A two-dimensional donor in a disc with a magnetic field: Temple and Lehmann bounds

In effective atomic units, H = ½(−i∇ + A)² − 2/r acts in the 2D continuum region r < 1, with ψ = 0 at r = 1. The vector potential A_φ = r describes a uniform field B = 2. States go as e^(imφ). Enclose E, the second level with m = 0. Levels are counted within that sector.

Bounds, including intermediate ones, are rounded outwards (lower ones down, upper ones up). Gaps and percentages come from the printed numbers.

If E < ρ ≤ E₃, the third level, then (H − E)(H − ρ) ≥ 0. That gives Temple's E ≥ ⟨H⟩ − variance/(ρ − ⟨H⟩) whenever ⟨H⟩ < ρ. Here ½(m/r + A_φ)² = ½r². The term ½r² is at least 0. Removing the wall at r = 1 lowers every level, to the Coulomb level n = 5/2, so E₃ ≥ −2²/(2·2.5²) = −0.3200. A share 0.46 of the kinetic energy holds −2/r above its level n = 1/2, −8/0.46. The other 0.54 sees the empty cavity, whose third level exceeds 37.44, so E₃ ≥ 0.54·37.44 − 8/0.46 ≥ 2.826. For a higher floor, a polynomial with two nodes whose local energy Hψ/ψ is proved to exceed 27.8 shows that E₃ does too. Rounding down, take ρ = 27.

Put r = x and write the radial function as f(x). On 0 < x < 1,
  Hf = [−x f″ − f′ − (4 − x³)f]/(2x).
The measure is x dx, and f needs f(1) = 0. In two dimensions ⟨H²⟩ diverges without the cusp f′(0) = −4f(0), so that is imposed too. The first three basis functions are
  f₁ = 1 − 4x + 3x²,  Hf₁ = 2 − 6x + ½x² − 2x³ + (3/2)x⁴
  f₂ = x² − x³,  Hf₂ = −2 + (5/2)x + 2x² + ½x⁴ − ½x⁵
  f₃ = x³ − x⁴,  Hf₃ = −(9/2)x + 6x² + 2x³ + ½x⁵ − ½x⁶
i, j | ⟨fᵢ, fⱼ⟩ | ⟨fᵢ, Hfⱼ⟩ | ⟨Hfᵢ, Hfⱼ⟩
1, 1 | 1/30 | 403/1680 | 1753/560
1, 2 | −1/84 | −173/1680 | −170899/110880
2, 2 | 1/168 | 163/5040 | 51061/55440
1, 3 | −1/120 | −79/1008 | −94349/55440
2, 3 | 1/252 | 41/1386 | 61007/60060
3, 3 | 1/360 | 113/3960 | 97189/80080

The 2×2 secular equation 240ε² − 229ε − 12049 = 0 has roots −6.6244 and 7.5787 (rounded up), so E ≤ 7.5787. Lehmann's vector, which maximizes the Temple bound, is near
  f = 3f₁ − f₂ = 3 − 12x + 8x² + x³,
  Hf = 8 − (41/2)x − ½x² − 6x³ + 4x⁴ + ½x⁵,
with ⟨H⟩ = 7079/951 ≈ 7.44 and variance 46.19. Subtracting 46.19/19.56 ≈ 2.36 gives E ≥ 5.08.
The 3×3 secular equation ε³ − 34.8208ε² − 96.5244ε + 1874.14 ≈ 0 has roots −7.8537, 6.6183 and 36.057 (rounded up), so E ≤ 6.6183. Lehmann's vector is near
  f = 6f₁ − 11f₂ + 15f₃ = 6 − 24x + 7x² + 26x³ − 15x⁴,
  Hf = 34 − 131x + 71x² + 18x³ + (7/2)x⁴ + 13x⁵ − (15/2)x⁶,
with ⟨H⟩ = 481955/72468 ≈ 6.6506 and variance 1.003. Subtracting 1.003/20.35 ≈ 0.0493 gives E ≥ 6.6013.

More polynomials close the gap, which is given relative to Δ = E₃ − E ≈ 21.3:
functions | Ritz upper | Temple with Ritz's vector | Lehmann lower | gap/Δ | seconds
2 | 7.6 | 4.7 | 5.1 | 0.12 | 0.003
3 | 6.619 | 6.527 | 6.602 | 8.0e-4 | 0.004
4 | 6.6070 | 6.6040 | 6.6054 | 7.5e-5 | 0.004
5 | 6.606633 | 6.606382 | 6.606562 | 3.3e-6 | 0.006
7 | 6.606619884 | 6.606619719 | 6.606619815 | 3.2e-9 | 0.009

The lower bound that each floor gives, with three functions:
floor | ρ | Lehmann
free atom | −0.32 | no bound
shared kinetic energy | 2.826 | no bound
local energy | 27.8 | 6.6038
At ρ = 27, raising the lower bound from 6.602 to 6.606619815 closes 27% of the 3-function gap.

Local-energy bounds on the lowest level at five values of m:
m | lower | upper
1 | 4.191 | 4.192
0 | −7.885 | −7.884
−1 | 2.191 | 2.192
−2 | 7.887 | 7.888
−3 | 14.424 | 14.425
So E lies above the lowest levels of m = 1, 0 and −1, and below every level of m = −2 and −3.